Proving the ground-state spin of a seven-site cluster with 11 bonds as a hopping varies

The seven sites have one orbital each, and the 11 bonds are 1–2–3–4–5, 6–7, 1–3, 1–5, 1–7, 2–5, 2–6 and 4–6. The Hamiltonian is H = −t Σ hᵢⱼ + Σ εᵢnᵢ + U Σ nᵢ↑nᵢ↓, where hᵢⱼ = Σσ (c†ᵢσ cⱼσ + h.c.) hops along a bond. Here t = 1 and U = 8, so energies are in units of t. The site energy εᵢ is −1 on site 4, and 0 elsewhere.

Let H(λ) be this Hamiltonian with the hopping on 2–6 multiplied by λ. E(S) is the finite model's lowest energy with four electrons and total spin S. Which spin is lowest at each point of 1.6 ≤ λ ≤ 2.4?

Lower bounds are rounded down, intervals where the spin is proved are rounded inwards, and those that contain a crossing outwards. Percentages come from the printed intervals.

Values on a grid prove nothing in between, but each E is a minimum of functions linear in λ, and so is concave. It therefore lies above the chord through any two lower bounds, between their points, and below the straight line ⟨H(λ)⟩ of any one trial state, whose slope is that state's hopping energy on the scaled bonds per unit λ. The lower bounds below come from verified Cholesky factorizations (the numbers of multiplets are 196 for S = 0 and 210 for S = 1; 0.2 s in all), and the lines from the lowest state at each point, rounded upwards.

λ | E(0) ≥ | line above E(0) | E(1) ≥ | line above E(1) | other spins ≥
1.6 | −7.3464 | −6.2292 − 0.6982λ | −7.4437 | −6.5973 − 0.5289λ | −5.6617
2 | −7.6624 | −5.9207 − 0.8707λ | −7.6907 | −6.279 − 0.7058λ | −5.9444
2.2 | −7.8432 | −5.7859 − 0.935λ | −7.8407 | −6.0953 − 0.7933λ | −6.0929
2.4 | −8.0357 | −5.6625 − 0.9888λ | −8.0080 | −5.8972 − 0.8794λ | −6.2455

The lines above E(1) from λ = 1.6 and 2 meet at λ ≈ 1.79932, at a height of −7.5490. The nearest rival chord, under E(0), is at −7.5039 there and clears both ends too, so S = 1 on that whole interval. Between λ = 2 and 2.2, the chord under E(0) minus the line −6.279 − 0.7058λ above E(1) goes from 0.0282 to −0.01144, which gives S = 1 from 2 up to 2.142. Between λ = 2.2 and 2, the chord under E(1) minus the line −5.7859 − 0.935λ above E(0) goes from 0.0022 to −0.0348, which gives S = 0 from 2.2 down to 2.189. The points were chosen one at a time, each near the middle of a long stretch that was still open. Using every interval's chords and the lines from its two ends, they decide this much:

point added | proved | share of the range left open
1.6 and 2.4 | S = 1 on (1.6, 1.891); S = 0 on (2.303, 2.4) | 52%
2 | S = 1 on (1.6, 2.123); S = 0 on (2.259, 2.4) | 17%
2.2 | S = 1 on (1.6, 2.176); S = 0 on (2.189, 2.4) | 1.6%

The triplet and the singlet cross somewhere in 2.176 ≤ λ ≤ 2.189. At λ = 2.2 their lines' slopes are −0.7933 and −0.935, so raising λ favours the singlet.